What an optimal P, Q and G certificate looks like

Example 1: the molecule C₂H₅NO₂ (SMILES CC(O)N=O), in 6-31G

The molecule C₂H₅NO₂ (SMILES CC(O)N=O, with its heavy atoms numbered from the left). Its nuclei are fixed at these points, in Å:
C1 0.268 0.585 −1.585
C2 −0.418 −0.113 −0.398
O3 0.051 −1.395 −0.182
N −0.272 0.769 0.736
O5 0.27 0.279 1.708
H6 −0.12 1.593 −1.689
H7 1.341 0.621 −1.412
H8 0.074 0.014 −2.487
H9 −1.506 −0.129 −0.589
H10 0.457 −1.387 0.709
We keep 30 electrons in 50 localized RHF/6-31G orbitals, and freeze 10 core electrons. Filled in Hartree–Fock: 1 = σ(C1–C2), 2 = σ(C1–H6), 3 = σ(C1–H7), 4 = σ(C1–H8), 5 = σ(C2–O3), 6 = σ(C2–N), 7 = σ(C2–H9), 8 = sp(O3), 9 = p(O3), 10 = σ(O3–H10), 11 = sp(N), 12 = σ(N–O5), 13 = π(N–O5), 14 = s(O5), 15 = p(O5). Empty: 16 = σ*(C1–C2), 17 = σ*(C1–H6), 18 = σ*(C1–H7), 19 = σ*(C1–H8), 20 = σ*(C2–O3), 21 = σ*(C2–N), 22 = σ*(C2–H9), 23 = σ*(O3–H10), 24 = σ*(N–O5), 25 = π*(N–O5). Outer (empty, and beyond the valence shells): 26–29 = s, px, py, pz on C1; 30–33 = s, px, py, pz on C2; 34–37 = s, px, py, pz on O3; 38–41 = s, px, py, pz on N; 42–45 = s, px, py, pz on O5; 46 = s on H6; 47 = s on H7; 48 = s on H8; 49 = s on H9; 50 = s on H10.

H is the Hamiltonian in these orbitals, defined by its integrals rounded to doubles, and E₀ is its lowest singlet energy, in this finite basis and not the continuum. Energies are in millihartree, measured from the Hartree–Fock energy, rounded to −282.57891 hartree. Hartree–Fock means the solution that our iterations reach, which need not be the lowest. Bounds are proved, rounding errors included, and other numbers are only computed. The bounds are rounded outwards, and the windows between them come from the printed numbers. A solve can stop short of its optimum, usually by under 0.1 millihartree, so two solves of the same program can differ slightly.

A lower bound L comes from a semidefinite program that writes H − L as a sum of squares, plus terms that vanish at this electron number and spin. The P, Q and G conditions supply the squares O†O in which O is a sum of terms a_p a_q (P), of terms a†_p a†_q (Q), or of terms a†_p a_q and a constant (G).

An upper bound comes from a trial state, for which we try two or more choices of orbitals and starting point, suggested by a rough solve of a larger program that also has squares of cubic operators, and keep the most promising. Apart from the bound, we compute the state's second-order perturbation correction, from a random sample of its terms if there are too many to sum.

A selected-CI trial state of about 1 million determinants in localized orbitals gives E₀ ≤ −553.1, and second-order perturbation theory would lower its energy by 33.5. P, Q and G give E₀ ≥ −786.1, so the window between the bounds is 233.0 wide.

Each condition splits into blocks by the spin of O. Singlet P has the terms b(p,q) = (a_p↑ a_q↓ + a_q↑ a_p↓)/√2 and b(p,p) = a_p↑ a_p↓, and singlet Q has their adjoints. Singlet G has e(p,q) = (a†_p↑ a_q↑ + a†_p↓ a_q↓)/√2. For a triplet block we show one spin component, which carries the weight of all three. Every term of G has its Hartree–Fock mean subtracted. A block's weight is the sum of its squared coefficients, its rank counts its orthogonal squares that weigh over 1 millihartree, and its slack is the mean of its squares in the trial state. The slacks add up to the window, apart from rounding. A spin multiplet of squares counts once in the rank, and in full in the weight.
block | rank | weight | slack
singlet P | 575 | 26000 | 18.45
triplet P | 419 | 53000 | 18.64
singlet Q | 57 | 4600 | 17.14
triplet Q | 16 | 1600 | 4.77
singlet G | 513 | 67000 | 138.49
triplet G | 301 | 28000 | 35.36

Let Z be a block's Gram matrix, so that its squares sum to Σ Z_AB A†B over its terms A and B. A term's weight is Z_AA. Completing the square on A splits off Z_AA O†O, with O = Σ_B (Z_AB/Z_AA) B. The bound is tight only if O nearly annihilates the ground state. If Hartree–Fock dominates that state, O is built mostly of terms that annihilate Hartree–Fock, and uses the other terms X to cancel what correlation leaves. If X is nearly orthogonal to the rest of those, its best coefficient is about −Σ_B c_B ⟨X†B⟩/⟨X†X⟩, where the c_B are the coefficients of the terms that annihilate Hartree–Fock. Below, means are in the trial state, in thousandths.

Singlet P. Here are some of its heaviest terms.
term | orbitals | weight
b(49,49) | outer s(H9) | 300
b(48,48) | outer s(H8) | 290
b(50,50) | outer s(H10) | 280
b(46,46) | outer s(H6) | 280
b(47,47) | outer s(H7) | 270
b(50,23) | outer s(H10) and σ*(O3–H10) | 250
b(48,19) | outer s(H8) and σ*(C1–H8) | 250
b(46,17) | outer s(H6) and σ*(C1–H6) | 240

Complete the square on b(49,49). The largest term of O that doesn't annihilate Hartree–Fock is X = b(7,7), for σ(C2–H9), with ⟨X†X⟩ = 982. The largest that do are these.
term B | orbitals | coefficient | ⟨B†B⟩ | ⟨X†B⟩
b(49,49) | outer s(H9) | 1.00 | 0.56 | −22
b(49,22) | outer s(H9) and σ*(C2–H9) | 0.37 | 0.092 | −8
b(22,22) | σ*(C2–H9) | 0.35 | 7.3 | −81
b(49,7) | outer s(H9) and σ(C2–H9) | −0.30 | 0.38 | 3
b(22,7) | σ*(C2–H9) and σ(C2–H9) | −0.30 | 4.7 | −4
b(30,22) | outer s(C2) and σ*(C2–H9) | 0.19 | 0.055 | 2
b(30,7) | outer s(C2) and σ(C2–H9) | −0.15 | 0.53 | −2
These suggest −(−1.00·22 − 0.37·8 − 0.35·81 − 0.30·3 + 0.30·4 + 0.19·2 + 0.15·2)/982 = 0.053 for the coefficient of X, and the certificate has 0.084.
With only the terms that annihilate Hartree–Fock, ⟨O†O⟩ would be 3.7. With all its terms it is 0.96.

Complete the square on b(46,17). The largest term of O that doesn't annihilate Hartree–Fock is X = b(2,2), for σ(C1–H6), with ⟨X†X⟩ = 984. The largest that do are these.
term B | orbitals | coefficient | ⟨B†B⟩ | ⟨X†B⟩
b(46,17) | outer s(H6) and σ*(C1–H6) | 1.00 | 0.068 | −7
b(17,17) | σ*(C1–H6) | 0.52 | 6.9 | −80
b(46,46) | outer s(H6) | 0.41 | 0.65 | −24
b(46,2) | outer s(H6) and σ(C1–H6) | −0.39 | 0.45 | 2
b(46,26) | outer s(H6) and outer s(C1) | 0.30 | 0.029 | −5
b(46,28) | outer s(H6) and outer py(C1) | 0.20 | 0.15 | −12
b(17,2) | σ*(C1–H6) and σ(C1–H6) | −0.19 | 4.0 | −2
b(26,17) | outer s(C1) and σ*(C1–H6) | 0.17 | 0.043 | 2
These suggest −(−1.00·7 − 0.52·80 − 0.41·24 − 0.39·2 − 0.30·5 − 0.20·12 + 0.19·2 + 0.17·2)/984 = 0.063 for the coefficient of X, and the certificate has 0.082.
With only the terms that annihilate Hartree–Fock, ⟨O†O⟩ would be 4.3. With all its terms it is 0.46.

Triplet P. Here are some of its heaviest terms.
term | orbitals | weight
a47↑ a3↑ | outer s(H7) and σ(C1–H7) | 1200
a46↑ a2↑ | outer s(H6) and σ(C1–H6) | 1100
a49↑ a7↑ | outer s(H9) and σ(C2–H9) | 990
a34↑ a9↑ | outer s(O3) and p(O3) | 910
a44↑ a15↑ | outer py(O5) and p(O5) | 880
a35↑ a9↑ | outer px(O3) and p(O3) | 870
a42↑ a14↑ | outer s(O5) and s(O5) | 840
a50↑ a10↑ | outer s(H10) and σ(O3–H10) | 750

Complete the square on a47↑ a3↑. Its largest terms are these.
term B | orbitals | coefficient | ⟨B†B⟩
a47↑ a3↑ | outer s(H7) and σ(C1–H7) | 1.00 | 0.071
a18↑ a3↑ | σ*(C1–H7) and σ(C1–H7) | 0.47 | 1.0
a47↑ a2↑ | outer s(H7) and σ(C1–H6) | −0.08 | 1.0
a47↑ a4↑ | outer s(H7) and σ(C1–H8) | −0.08 | 1.0
a26↑ a3↑ | outer s(C1) and σ(C1–H7) | 0.07 | 0.37
a47↑ a1↑ | outer s(H7) and σ(C1–C2) | −0.07 | 1.0
a31↑ a3↑ | outer px(C2) and σ(C1–H7) | −0.06 | 1.4
With only the terms that annihilate Hartree–Fock, ⟨O†O⟩ would be 0.15. With all its terms it is 0.16.

Complete the square on a35↑ a9↑. Its largest terms are these.
term B | orbitals | coefficient | ⟨B†B⟩
a35↑ a9↑ | outer px(O3) and p(O3) | 1.00 | 0.73
a34↑ a8↑ | outer s(O3) and sp(O3) | 0.47 | 0.63
a34↑ a10↑ | outer s(O3) and σ(O3–H10) | 0.35 | 2.2
a37↑ a9↑ | outer pz(O3) and p(O3) | −0.29 | 2.2
a34↑ a5↑ | outer s(O3) and σ(C2–O3) | 0.23 | 2.2
a37↑ a10↑ | outer pz(O3) and σ(O3–H10) | 0.23 | 2.4
With only the terms that annihilate Hartree–Fock, ⟨O†O⟩ would be 0.38. With all its terms it is 0.41.

Singlet Q. Here are some of its heaviest terms.
term | orbitals | weight
b(14,14)† | s(O5) | 380
b(8,8)† | sp(O3) | 310
b(11,11)† | sp(N) | 230
b(3,3)† | σ(C1–H7) | 210
b(4,4)† | σ(C1–H8) | 210
b(2,2)† | σ(C1–H6) | 210
b(7,7)† | σ(C2–H9) | 210
b(12,12)† | σ(N–O5) | 180

Complete the square on b(14,14)†. The largest term of O that doesn't annihilate Hartree–Fock is X = b(25,25)†, for π*(N–O5), with ⟨X†X⟩ = 939. The largest that do are these.
term B | orbitals | coefficient | ⟨B†B⟩ | ⟨X†B⟩
b(14,14)† | s(O5) | 1.00 | 2.9 | −24
b(15,15)† | p(O5) | 0.31 | 3.3 | −13
b(13,13)† | π(N–O5) | 0.25 | 31.7 | −163
b(25,13)† | π*(N–O5) and π(N–O5) | −0.20 | 24.4 | −42
b(12,12)† | σ(N–O5) | 0.19 | 4.6 | −8
b(42,14)† | outer s(O5) and s(O5) | −0.11 | 8.2 | 0
These suggest −(−1.00·24 − 0.31·13 − 0.25·163 + 0.20·42 − 0.19·8)/939 = 0.066 for the coefficient of X, and the certificate has 0.101.
With only the terms that annihilate Hartree–Fock, ⟨O†O⟩ would be 9.8. With all its terms it is 5.2.

Triplet Q. Here are some of its heaviest terms.
term | orbitals | weight
a†24↑ a†12↑ | σ*(N–O5) and σ(N–O5) | 330
a†25↑ a†13↑ | π*(N–O5) and π(N–O5) | 210
a†20↑ a†5↑ | σ*(C2–O3) and σ(C2–O3) | 200
a†25↑ a†12↑ | π*(N–O5) and σ(N–O5) | 120
a†23↑ a†10↑ | σ*(O3–H10) and σ(O3–H10) | 110
a†21↑ a†6↑ | σ*(C2–N) and σ(C2–N) | 99
a†25↑ a†6↑ | π*(N–O5) and σ(C2–N) | 58
a†25↑ a†11↑ | π*(N–O5) and sp(N) | 43

Complete the square on a†24↑ a†12↑. The largest term of O that doesn't annihilate Hartree–Fock is X = a†43↑ a†25↑, for outer px(O5) and π*(N–O5), with ⟨X†X⟩ = 949. The largest that do are these.
term B | orbitals | coefficient | ⟨B†B⟩ | ⟨X†B⟩
a†24↑ a†12↑ | σ*(N–O5) and σ(N–O5) | 1.00 | 2.7 | 0
a†25↑ a†13↑ | π*(N–O5) and π(N–O5) | 0.50 | 6.6 | −16
a†21↑ a†6↑ | σ*(C2–N) and σ(C2–N) | −0.30 | 3.7 | 0
a†24↑ a†14↑ | σ*(N–O5) and s(O5) | 0.19 | 5.9 | 0
a†21↑ a†15↑ | σ*(C2–N) and p(O5) | 0.15 | 8.5 | 0
a†42↑ a†14↑ | outer s(O5) and s(O5) | 0.11 | 5.1 | 0
a†21↑ a†12↑ | σ*(C2–N) and σ(N–O5) | −0.11 | 13.2 | 0
a†24↑ a†6↑ | σ*(N–O5) and σ(C2–N) | 0.11 | 13.1 | 0
These suggest −(−0.50·16)/949 = 0.008 for the coefficient of X, and the certificate has 0.007.
With only the terms that annihilate Hartree–Fock, ⟨O†O⟩ would be 3.3. With all its terms it is 3.3.

Singlet G. Here are some of its heaviest terms.
term | orbitals | weight
e(12,24) | σ*(N–O5) → σ(N–O5) | 890
e(5,20) | σ*(C2–O3) → σ(C2–O3) | 720
e(14,42) | outer s(O5) → s(O5) | 720
e(10,23) | σ*(O3–H10) → σ(O3–H10) | 710
e(3,47) | outer s(H7) → σ(C1–H7) | 640
e(4,48) | outer s(H8) → σ(C1–H8) | 640
e(2,46) | outer s(H6) → σ(C1–H6) | 630
e(9,35) | outer px(O3) → p(O3) | 620

Complete the square on e(12,24). The largest term of O that doesn't annihilate Hartree–Fock is X = e(25,13), for π(N–O5) → π*(N–O5), with ⟨X†X⟩ = 955. The largest that do are these.
term B | orbitals | coefficient | ⟨B†B⟩ | ⟨X†B⟩
e(12,24) | σ*(N–O5) → σ(N–O5) | 1.00 | 17.2 | −88
e(13,25) | π*(N–O5) → π(N–O5) | 0.34 | 48.9 | −163
e(14,14) | s(O5) | −0.32 | 10.6 | 0
e(15,15) | p(O5) | −0.30 | 13.4 | 1
e(11,11) | sp(N) | 0.24 | 19.8 | −1
e(44,44) | outer py(O5) | −0.23 | 6.7 | 0
These suggest −(−1.00·88 − 0.34·163 − 0.30·1 − 0.24·1)/955 = 0.151 for the coefficient of X, and the certificate has 0.208.
With only the terms that annihilate Hartree–Fock, ⟨O†O⟩ would be 74.0. With all its terms it is 6.3.

Complete the square on e(10,23). The largest term of O that doesn't annihilate Hartree–Fock is X = e(23,10), for σ(O3–H10) → σ*(O3–H10), with ⟨X†X⟩ = 988. The largest that do are these.
term B | orbitals | coefficient | ⟨B†B⟩ | ⟨X†B⟩
e(10,23) | σ*(O3–H10) → σ(O3–H10) | 1.00 | 12.0 | −73
e(10,50) | outer s(H10) → σ(O3–H10) | 0.37 | 0.59 | −11
e(8,8) | sp(O3) | 0.30 | 11.3 | 0
e(10,37) | outer pz(O3) → σ(O3–H10) | −0.29 | 1.6 | 11
e(9,35) | outer px(O3) → p(O3) | −0.29 | 7.9 | 39
e(9,9) | p(O3) | 0.28 | 12.5 | 0
e(10,34) | outer s(O3) → σ(O3–H10) | −0.24 | 0.29 | 4
These suggest −(−1.00·73 − 0.37·11 − 0.29·11 − 0.29·39 − 0.24·4)/988 = 0.094 for the coefficient of X, and the certificate has 0.145.
With only the terms that annihilate Hartree–Fock, ⟨O†O⟩ would be 46.4. With all its terms it is 5.4.

Triplet G. Here are some of its heaviest terms.
term | orbitals | weight
a†2↓ a46↑ | outer s(H6) → σ(C1–H6) | 580
a†3↓ a47↑ | outer s(H7) → σ(C1–H7) | 580
a†4↓ a48↑ | outer s(H8) → σ(C1–H8) | 570
a†7↓ a49↑ | outer s(H9) → σ(C2–H9) | 550
a†10↓ a50↑ | outer s(H10) → σ(O3–H10) | 470
a†12↓ a24↑ | σ*(N–O5) → σ(N–O5) | 350
a†10↓ a23↑ | σ*(O3–H10) → σ(O3–H10) | 300
a†15↓ a44↑ | outer py(O5) → p(O5) | 280

Complete the square on a†2↓ a46↑. The largest term of O that doesn't annihilate Hartree–Fock is X = a†17↓ a2↑, for σ(C1–H6) → σ*(C1–H6), with ⟨X†X⟩ = 985. The largest that do are these.
term B | orbitals | coefficient | ⟨B†B⟩ | ⟨X†B⟩
a†2↓ a46↑ | outer s(H6) → σ(C1–H6) | 1.00 | 0.80 | 5
a†2↓ a17↑ | σ*(C1–H6) → σ(C1–H6) | 0.40 | 7.2 | 80
a†2↓ a26↑ | outer s(C1) → σ(C1–H6) | 0.19 | 0.11 | −2
a†17↓ a46↑ | outer s(H6) → σ*(C1–H6) | 0.13 | 1.0 | 1
a†46↓ a46↑ | outer s(H6) | −0.09 | 0.42 | 0
a†2↓ a32↑ | outer py(C2) → σ(C1–H6) | −0.08 | 0.045 | 0
a†2↓ a2↑ | σ(C1–H6) | 0.07 | 4.1 | 1
These suggest −(1.00·5 + 0.40·80 − 0.19·2 + 0.13·1 + 0.07·1)/985 = −0.037 for the coefficient of X, and the certificate has −0.044.
With only the terms that annihilate Hartree–Fock, ⟨O†O⟩ would be 2.4. With all its terms it is 0.31.

Complete the square on a†3↓ a47↑. The largest term of O that doesn't annihilate Hartree–Fock is X = a†18↓ a3↑, for σ(C1–H7) → σ*(C1–H7), with ⟨X†X⟩ = 985. The largest that do are these.
term B | orbitals | coefficient | ⟨B†B⟩ | ⟨X†B⟩
a†3↓ a47↑ | outer s(H7) → σ(C1–H7) | 1.00 | 0.82 | 5
a†3↓ a18↑ | σ*(C1–H7) → σ(C1–H7) | 0.40 | 7.2 | 80
a†3↓ a26↑ | outer s(C1) → σ(C1–H7) | 0.20 | 0.11 | −2
a†18↓ a47↑ | outer s(H7) → σ*(C1–H7) | 0.14 | 1.0 | 1
a†3↓ a30↑ | outer s(C2) → σ(C1–H7) | −0.09 | 0.020 | 0
a†47↓ a47↑ | outer s(H7) | −0.09 | 0.43 | 0
a†3↓ a3↑ | σ(C1–H7) | 0.07 | 4.1 | 2
a†3↓ a31↑ | outer px(C2) → σ(C1–H7) | −0.06 | 0.052 | 0
These suggest −(1.00·5 + 0.40·80 − 0.20·2 + 0.14·1 + 0.07·2)/985 = −0.037 for the coefficient of X, and the certificate has −0.045.
With only the terms that annihilate Hartree–Fock, ⟨O†O⟩ would be 2.4. With all its terms it is 0.30.

Example 2: formaldoxime with its N–O bond stretched to 1.55 Å, in 6-31G

The definitions and methods carry over from above, with every symbol now referring to this example.

Formaldoxime (CH₃NO, SMILES C=NO), with its N–O bond stretched from 1.39 to 1.55 Å. Its nuclei are fixed at these points, in Å:
C −0.129 −1.194 0
N 0.525 −0.122 0
O −0.31 1.184 0
H4 −1.214 −1.25 0
H5 0.443 −2.105 0
H6 0.346 1.895 0
We keep 18 electrons in 30 localized RHF/6-31G orbitals, and freeze 6 core electrons. Filled in Hartree–Fock: 1 = σ(C–N), 2 = πz(C–N), 3 = σ(C–H4), 4 = σ(C–H5), 5 = sp(N), 6 = σ(N–O), 7 = sp(O), 8 = pz(O), 9 = σ(O–H6). Empty: 10 = σ*(C–N), 11 = πz*(C–N), 12 = σ*(C–H4), 13 = σ*(C–H5), 14 = σ*(N–O), 15 = σ*(O–H6). Outer (empty, and beyond the valence shells): 16–19 = s, px, py, pz on C; 20–23 = s, px, py, pz on N; 24–27 = s, px, py, pz on O; 28 = s on H4; 29 = s on H5; 30 = s on H6.

Energies are in millihartree, measured from the Hartree–Fock energy, rounded to −168.75094 hartree.

A selected-CI trial state of about 1 million determinants in localized orbitals gives E₀ ≤ −362.5, and second-order perturbation theory would lower its energy by 4.9. P, Q and G give E₀ ≥ −467.5, so the window between the bounds is 105.0 wide.

block | rank | weight | slack
singlet P | 216 | 15000 | 8.90
triplet P | 160 | 30000 | 10.18
singlet Q | 27 | 2600 | 7.84
triplet Q | 6 | 640 | 2.01
singlet G | 196 | 37000 | 57.21
triplet G | 118 | 16000 | 18.81

Singlet P. Here are some of its heaviest terms.
term | orbitals | weight
b(30,30) | outer s(H6) | 320
b(29,29) | outer s(H5) | 290
b(28,28) | outer s(H4) | 280
b(30,15) | outer s(H6) and σ*(O–H6) | 270
b(29,13) | outer s(H5) and σ*(C–H5) | 230
b(28,12) | outer s(H4) and σ*(C–H4) | 220
b(29,4) | outer s(H5) and σ(C–H5) | 190
b(28,3) | outer s(H4) and σ(C–H4) | 180

Complete the square on b(30,30). The largest term of O that doesn't annihilate Hartree–Fock is X = b(9,9), for σ(O–H6), with ⟨X†X⟩ = 981. The largest that do are these.
term B | orbitals | coefficient | ⟨B†B⟩ | ⟨X†B⟩
b(30,30) | outer s(H6) | 1.00 | 0.37 | −17
b(30,15) | outer s(H6) and σ*(O–H6) | 0.41 | 0.39 | −17
b(15,15) | σ*(O–H6) | 0.41 | 7.6 | −76
b(30,9) | outer s(H6) and σ(O–H6) | −0.26 | 0.53 | 3
b(15,9) | σ*(O–H6) and σ(O–H6) | −0.19 | 8.1 | −8
b(30,25) | outer s(H6) and outer px(O) | 0.16 | 0.027 | −2
These suggest −(−1.00·17 − 0.41·17 − 0.41·76 − 0.26·3 + 0.19·8 − 0.16·2)/981 = 0.056 for the coefficient of X, and the certificate has 0.075.
With only the terms that annihilate Hartree–Fock, ⟨O†O⟩ would be 3.9. With all its terms it is 0.56.

Complete the square on b(29,13). The largest term of O that doesn't annihilate Hartree–Fock is X = b(4,4), for σ(C–H5), with ⟨X†X⟩ = 980. The largest that do are these.
term B | orbitals | coefficient | ⟨B†B⟩ | ⟨X†B⟩
b(29,13) | outer s(H5) and σ*(C–H5) | 1.00 | 0.091 | −9
b(29,4) | outer s(H5) and σ(C–H5) | −0.56 | 0.55 | 6
b(13,13) | σ*(C–H5) | 0.55 | 6.8 | −79
b(29,29) | outer s(H5) | 0.40 | 0.65 | −24
b(13,4) | σ*(C–H5) and σ(C–H5) | −0.30 | 4.7 | −7
b(29,16) | outer s(H5) and outer s(C) | 0.23 | 0.074 | −8
b(29,18) | outer s(H5) and outer py(C) | −0.21 | 0.13 | 11
These suggest −(−1.00·9 − 0.56·6 − 0.55·79 − 0.40·24 + 0.30·7 − 0.23·8 − 0.21·11)/980 = 0.069 for the coefficient of X, and the certificate has 0.087.
With only the terms that annihilate Hartree–Fock, ⟨O†O⟩ would be 5.2. With all its terms it is 0.50.

Triplet P. Here are some of its heaviest terms.
term | orbitals | weight
a28↑ a3↑ | outer s(H4) and σ(C–H4) | 1000
a29↑ a4↑ | outer s(H5) and σ(C–H5) | 1000
a27↑ a8↑ | outer pz(O) and pz(O) | 1000
a24↑ a8↑ | outer s(O) and pz(O) | 890
a30↑ a9↑ | outer s(H6) and σ(O–H6) | 770
a20↑ a5↑ | outer s(N) and sp(N) | 760
a24↑ a7↑ | outer s(O) and sp(O) | 670
a25↑ a7↑ | outer px(O) and sp(O) | 660

Complete the square on a28↑ a3↑. Its largest terms are these.
term B | orbitals | coefficient | ⟨B†B⟩
a28↑ a3↑ | outer s(H4) and σ(C–H4) | 1.00 | 0.18
a12↑ a3↑ | σ*(C–H4) and σ(C–H4) | 0.48 | 2.5
a28↑ a5↑ | outer s(H4) and sp(N) | 0.11 | 1.2
a28↑ a6↑ | outer s(H4) and σ(N–O) | −0.10 | 1.2
a28↑ a4↑ | outer s(H4) and σ(C–H5) | −0.10 | 1.2
a21↑ a3↑ | outer px(N) and σ(C–H4) | 0.09 | 4.4
With only the terms that annihilate Hartree–Fock, ⟨O†O⟩ would be 0.22. With all its terms it is 0.23.

Complete the square on a25↑ a7↑. Its largest terms are these.
term B | orbitals | coefficient | ⟨B†B⟩
a25↑ a7↑ | outer px(O) and sp(O) | 1.00 | 1.7
a24↑ a7↑ | outer s(O) and sp(O) | −0.84 | 0.75
a27↑ a8↑ | outer pz(O) and pz(O) | −0.39 | 0.66
a26↑ a6↑ | outer py(O) and σ(N–O) | 0.23 | 0.77
a26↑ a9↑ | outer py(O) and σ(O–H6) | −0.19 | 1.6
a25↑ a6↑ | outer px(O) and σ(N–O) | −0.18 | 3.7
a25↑ a9↑ | outer px(O) and σ(O–H6) | −0.18 | 3.7
With only the terms that annihilate Hartree–Fock, ⟨O†O⟩ would be 0.62. With all its terms it is 0.61.

Singlet Q. Here are some of its heaviest terms.
term | orbitals | weight
b(7,7)† | sp(O) | 340
b(5,5)† | sp(N) | 250
b(4,4)† | σ(C–H5) | 230
b(3,3)† | σ(C–H4) | 220
b(1,1)† | σ(C–N) | 210
b(9,9)† | σ(O–H6) | 180
b(8,8)† | pz(O) | 150
b(8,7)† | pz(O) and sp(O) | 150

Complete the square on b(7,7)†. The largest term of O that doesn't annihilate Hartree–Fock is X = b(14,14)†, for σ*(N–O), with ⟨X†X⟩ = 949. The largest that do are these.
term B | orbitals | coefficient | ⟨B†B⟩ | ⟨X†B⟩
b(7,7)† | sp(O) | 1.00 | 3.7 | −23
b(8,8)† | pz(O) | 0.30 | 4.0 | −15
b(9,9)† | σ(O–H6) | 0.26 | 7.4 | −8
b(9,7)† | σ(O–H6) and sp(O) | 0.21 | 2.1 | −3
b(6,6)† | σ(N–O) | 0.19 | 20.6 | −131
b(14,6)† | σ*(N–O) and σ(N–O) | −0.16 | 19.8 | −5
b(15,9)† | σ*(O–H6) and σ(O–H6) | 0.11 | 8.9 | 0
b(9,6)† | σ(O–H6) and σ(N–O) | −0.09 | 3.1 | 0
These suggest −(−1.00·23 − 0.30·15 − 0.26·8 − 0.21·3 − 0.19·131 + 0.16·5)/949 = 0.057 for the coefficient of X, and the certificate has 0.084.
With only the terms that annihilate Hartree–Fock, ⟨O†O⟩ would be 9.4. With all its terms it is 3.0.

Triplet Q. Here are some of its heaviest terms.
term | orbitals | weight
a†14↑ a†6↑ | σ*(N–O) and σ(N–O) | 240
a†10↑ a†1↑ | σ*(C–N) and σ(C–N) | 69
a†15↑ a†9↑ | σ*(O–H6) and σ(O–H6) | 59
a†11↑ a†2↑ | πz*(C–N) and πz(C–N) | 45
a†14↑ a†7↑ | σ*(N–O) and sp(O) | 31
a†14↑ a†1↑ | σ*(N–O) and σ(C–N) | 19
a†14↑ a†5↑ | σ*(N–O) and sp(N) | 18
a†14↑ a†9↑ | σ*(N–O) and σ(O–H6) | 17

Complete the square on a†14↑ a†6↑. The largest term of O that doesn't annihilate Hartree–Fock is X = a†26↑ a†14↑, for outer py(O) and σ*(N–O), with ⟨X†X⟩ = 960. The largest that do are these.
term B | orbitals | coefficient | ⟨B†B⟩ | ⟨X†B⟩
a†14↑ a†6↑ | σ*(N–O) and σ(N–O) | 1.00 | 6.2 | 12
a†15↑ a†9↑ | σ*(O–H6) and σ(O–H6) | −0.41 | 3.0 | 0
a†10↑ a†1↑ | σ*(C–N) and σ(C–N) | −0.31 | 3.6 | 0
a†14↑ a†5↑ | σ*(N–O) and sp(N) | 0.25 | 10.5 | −2
a†14↑ a†7↑ | σ*(N–O) and sp(O) | 0.24 | 7.3 | −1
a†11↑ a†2↑ | πz*(C–N) and πz(C–N) | −0.19 | 7.6 | 0
a†14↑ a†9↑ | σ*(N–O) and σ(O–H6) | 0.18 | 12.0 | −5
These suggest −(1.00·12 − 0.25·2 − 0.24·1 − 0.18·5)/960 = −0.011 for the coefficient of X, and the certificate has −0.008.
With only the terms that annihilate Hartree–Fock, ⟨O†O⟩ would be 5.0. With all its terms it is 4.8.

Singlet G. Here are some of its heaviest terms.
term | orbitals | weight
e(1,10) | σ*(C–N) → σ(C–N) | 770
e(8,27) | outer pz(O) → pz(O) | 740
e(9,15) | σ*(O–H6) → σ(O–H6) | 690
e(3,28) | outer s(H4) → σ(C–H4) | 580
e(9,30) | outer s(H6) → σ(O–H6) | 570
e(6,14) | σ*(N–O) → σ(N–O) | 570
e(4,29) | outer s(H5) → σ(C–H5) | 570
e(9,9) | σ(O–H6) | 570

Complete the square on e(1,10). The largest term of O that doesn't annihilate Hartree–Fock is X = e(11,2), for πz(C–N) → πz*(C–N), with ⟨X†X⟩ = 951. The largest that do are these.
term B | orbitals | coefficient | ⟨B†B⟩ | ⟨X†B⟩
e(1,10) | σ*(C–N) → σ(C–N) | 1.00 | 12.2 | −73
e(2,11) | πz*(C–N) → πz(C–N) | 0.34 | 45.8 | −166
e(1,20) | outer s(N) → σ(C–N) | 0.23 | 0.45 | 1
e(3,3) | σ(C–H4) | 0.23 | 22.6 | 0
e(2,23) | outer pz(N) → πz(C–N) | 0.22 | 4.2 | −5
e(1,18) | outer py(C) → σ(C–N) | −0.22 | 0.84 | 3
e(5,5) | sp(N) | −0.22 | 21.1 | 0
e(4,4) | σ(C–H5) | 0.22 | 22.5 | 0
These suggest −(−1.00·73 − 0.34·166 + 0.23·1 − 0.22·5 − 0.22·3)/951 = 0.138 for the coefficient of X, and the certificate has 0.195.
With only the terms that annihilate Hartree–Fock, ⟨O†O⟩ would be 63.7. With all its terms it is 3.5.

Complete the square on e(8,27). The largest term of O that doesn't annihilate Hartree–Fock is X = e(27,8), for pz(O) → outer pz(O), with ⟨X†X⟩ = 990. The largest that do are these.
term B | orbitals | coefficient | ⟨B†B⟩ | ⟨X†B⟩
e(8,27) | outer pz(O) → pz(O) | 1.00 | 12.2 | −49
e(7,24) | outer s(O) → sp(O) | 0.50 | 4.1 | −34
e(9,15) | σ*(O–H6) → σ(O–H6) | −0.32 | 13.2 | 48
e(7,25) | outer px(O) → sp(O) | −0.29 | 4.6 | 36
e(6,26) | outer py(O) → σ(N–O) | −0.28 | 2.4 | 25
e(9,24) | outer s(O) → σ(O–H6) | 0.26 | 0.32 | −8
These suggest −(−1.00·49 − 0.50·34 − 0.32·48 − 0.29·36 − 0.28·25 − 0.26·8)/990 = 0.102 for the coefficient of X, and the certificate has 0.140.
With only the terms that annihilate Hartree–Fock, ⟨O†O⟩ would be 69.8. With all its terms it is 2.4.

Triplet G. Here are some of its heaviest terms.
term | orbitals | weight
a†4↓ a29↑ | outer s(H5) → σ(C–H5) | 600
a†3↓ a28↑ | outer s(H4) → σ(C–H4) | 590
a†9↓ a30↑ | outer s(H6) → σ(O–H6) | 550
a†9↓ a15↑ | σ*(O–H6) → σ(O–H6) | 350
a†4↓ a13↑ | σ*(C–H5) → σ(C–H5) | 320
a†3↓ a12↑ | σ*(C–H4) → σ(C–H4) | 310
a†1↓ a10↑ | σ*(C–N) → σ(C–N) | 280
a†8↓ a27↑ | outer pz(O) → pz(O) | 260

Complete the square on a†4↓ a29↑. The largest term of O that doesn't annihilate Hartree–Fock is X = a†13↓ a4↑, for σ(C–H5) → σ*(C–H5), with ⟨X†X⟩ = 983. The largest that do are these.
term B | orbitals | coefficient | ⟨B†B⟩ | ⟨X†B⟩
a†4↓ a29↑ | outer s(H5) → σ(C–H5) | 1.00 | 0.83 | 6
a†4↓ a13↑ | σ*(C–H5) → σ(C–H5) | 0.44 | 7.3 | 79
a†4↓ a17↑ | outer px(C) → σ(C–H5) | 0.13 | 0.29 | −3
a†4↓ a18↑ | outer py(C) → σ(C–H5) | −0.13 | 0.36 | 6
a†4↓ a22↑ | outer py(N) → σ(C–H5) | 0.12 | 0.063 | 1
a†29↓ a29↑ | outer s(H5) | −0.11 | 0.49 | 0
These suggest −(1.00·6 + 0.44·79 − 0.13·3 − 0.13·6 + 0.12·1)/983 = −0.040 for the coefficient of X, and the certificate has −0.049.
With only the terms that annihilate Hartree–Fock, ⟨O†O⟩ would be 2.9. With all its terms it is 0.28.

Complete the square on a†1↓ a10↑. The largest term of O that doesn't annihilate Hartree–Fock is X = a†11↓ a2↑, for πz(C–N) → πz*(C–N), with ⟨X†X⟩ = 938. The largest that do are these.
term B | orbitals | coefficient | ⟨B†B⟩ | ⟨X†B⟩
a†1↓ a10↑ | σ*(C–N) → σ(C–N) | 1.00 | 3.7 | 21
a†2↓ a23↑ | outer pz(N) → πz(C–N) | 0.32 | 0.68 | 5
a†1↓ a20↑ | outer s(N) → σ(C–N) | 0.28 | 0.25 | 0
a†1↓ a18↑ | outer py(C) → σ(C–N) | −0.28 | 0.17 | 0
a†1↓ a16↑ | outer s(C) → σ(C–N) | −0.27 | 0.12 | 1
a†3↓ a12↑ | σ*(C–H4) → σ(C–H4) | 0.24 | 7.5 | 18
a†4↓ a13↑ | σ*(C–H5) → σ(C–H5) | 0.24 | 7.3 | 17
These suggest −(1.00·21 + 0.32·5 − 0.27·1 + 0.24·18 + 0.24·17)/938 = −0.033 for the coefficient of X, and the certificate has −0.109.
With only the terms that annihilate Hartree–Fock, ⟨O†O⟩ would be 17.9. With all its terms it is 3.4.